An exciton in an anisotropic sheet

The reduced masses along x and y are 1 and 3. In effective atomic units H = ½p_x² + (1/6)p_y² − 1/r. Enclose E, the lowest level with odd parity under x → −x and even parity under y → −y, in the 2D continuum.

Bounds are rounded outwards (lower ones down, upper ones up). Gaps and percentages come from the printed numbers.

Lowering every inverse mass to 1/3 leaves a Coulomb level with n = 3/2, so E ≥ −1/(2·(1/3)·1.5²) ≥ −0.6667. The kinetic energy contains (1/6)(p_x² + p_y²) and (1/3)p_x². Each can take part of the charge, as a Coulomb problem in 2 and 1 dimensions with n ≥ 3/2 and 1. Shares in the ratio 0.75 : 2/3 give E ≥ −1/(17/6) ≥ −0.3530. From above, the trial function r e^(−λr) with n, abs(m) = 3/2, 1 has ⟨H⟩ = (5/12)λ² − (2/3)λ, and λ = 0.8 gives E ≤ −0.2666.

To prove E ≥ ε, show that H − ε has no negative eigenvalue. For a share t of the kinetic energy, write H − ε = [t(p² + λ²)/2 − 1/r] + W. The bracket is diagonal in the Sturmians, which are Coulomb functions with the common exponent λ and ⟨1/r⟩ = 1. Its entries are tλn − 1, with n = radial nodes + |m| + ½, so only the first few are negative. W is a sum of squares ‖Xψ‖². Projecting each Xψ on a few Sturmians can only lower it, and leaves a finite matrix (Bazley–Fox).

Take t = 0.33, λ = 1.35 and ε = −0.3008, so that W = 0.335p_x² + (1/600)p_y² + 0.0000875. Drop the last term, which is positive. Let c₁ to c₆ be ψ's coefficients on (n, abs(m)) = (3/2, 1), (5/2, 1), (7/2, 1), (7/2, 3), (9/2, 1), (9/2, 3). The bracket is nonnegative on all others, and on these it gives
  −0.33175c₁² + 0.11375c₂² + 0.55925c₃² + 0.55925c₄² + 1.00475c₅² + 1.00475c₆².
Projected on n ≤ 7/2, the term in p_x² adds
  0.4975(c₁ + (10√3/33)c₂ − (7√6/132)c₃ − (7√10/44)c₄ − (√10/44)c₅ − (√70/44)c₆)²
  + 0.6167(c₂ + (3√2/8)c₃ + (√30/120)c₄ − (√30/40)c₅ − (√210/40)c₆)²
  + 0.6360(c₃ + (√15/45)c₄ + (√15/5)c₅ + (√105/45)c₆)²
  + 0.2638(c₄ + (√7/7)c₆)²
  + 0.2261(c₅)²
  + 0.2261(c₆)².
The term in p_y² adds
  7.875e-4(c₁ + (5√3/21)c₂ − (√6/6)c₃ + (√10/2)c₄ − (√10/14)c₅ + (√70/14)c₆)²
  + 8.036e-4(c₂ − (√30/10)c₅ + (√210/10)c₆)².
The sum has the diagonal 0.167, 0.868, 1.38, 0.957, 1.63, 1.40. Eliminating c₆ down to c₁ gives the pivots 1.40, 1.61, 0.940, 1.24, 0.720, 0.023. With no negative pivots, E ≥ −0.3008.

Now every square is projected on n ≤ N + 1 and abs(m) ≤ max abs(m) + 1. The upper bound is Rayleigh–Ritz's on n ≤ N, with its own λ, and both are checked in interval arithmetic.
N | max abs(m) | functions | λ | t | lower | upper | gap/binding | seconds, given λ
3/2 | 1 | 1 | 1.3 | 0.33 | −0.293 | −0.266 | 0.096 | 0.06
5/2 | 2 | 2 | 1.2 | 0.33 | −0.2887 | −0.266 | 0.080 | 0.06
7/2 | 3 | 4 | 1.3 | 0.33 | −0.28315 | −0.2806 | 0.0090 | 0.07
11/2 | 5 | 9 | 1.5 | 0.25 | −0.28249 | −0.28209 | 0.0014 | 0.06
15/2 | 7 | 16 | 1.5 | 0.25 | −0.282359 | −0.282264 | 3.4e-4 | 0.06
21/2 | 10 | 30 | 2 | 0.14 | −0.282306 | −0.2822863 | 7.0e-5 | 0.07
29/2 | 11 | 54 | 2.5 | 0.09 | −0.2822957 | −0.28229313 | 9.1e-6 | 0.07
41/2 | 13 | 98 | 3 | 0.062 | −0.28229397 | −0.28229367 | 1.1e-6 | 0.09
57/2 | 16 | 168 | 3 | 0.062 | −0.282293777 | −0.282293719 | 2.1e-7 | 0.1
The binding energy obeys 0.282293719 ≤ −E ≤ 0.282293777, and relative gaps use its lower end. The earlier lower bounds fall short of the best upper one by 136% (heaviest mass), 25% (split charge) and 6.6% (the worked projection).

At N = 21/2 and ε = −0.282306, W = 0.43p_x² + (29/300)p_y² + 0.002306. Without the term in p_x², the bound is −1.26; without p_y², the bound is −0.327.

Keeping only the lowest angular momenta, at N = 21/2 and the same λ, with t searched afresh:
max abs(m) | its weight in ψ at N = 57/2 (uncertified) | lower | upper
1 | 0.9558 | −0.295 | −0.266
3 | 0.0422 | −0.28302 | −0.2811
5 | 0.0019 | −0.282344 | −0.282217
7 | 8.5e-5 | −0.282308 | −0.282282

The best Ritz function's moments (uncertified), with the first trial's in brackets, are ⟨1/r⟩ ≈ 0.565 (0.533), ⟨x²⟩ ≈ 6.19 (5.86), ⟨y²⟩ ≈ 0.947 (1.95), ⟨p_x²⟩ ≈ 0.459 (0.480) and ⟨p_y²⟩ ≈ 0.317 (0.160).

Other levels, bounded the same way:
sector | level | lower | upper | level − E ≥ | ≤
even in x, even in y | 1 | −3.3644 | −3.3629 | −3.0822 | −3.0806
even in x, odd in y | 1 | −0.48748 | −0.48746 | −0.20519 | −0.20516
odd in x, odd in y | 1 | −0.13093 | −0.13092 | 0.15136 | 0.15138

Varying the mass along y:
mass along y | binding at least | at most
0.9 | 0.21637 | 0.21639
2.1 | 0.26315 | 0.26316
3 | 0.28229 | 0.28230
4.2 | 0.29978 | 0.29980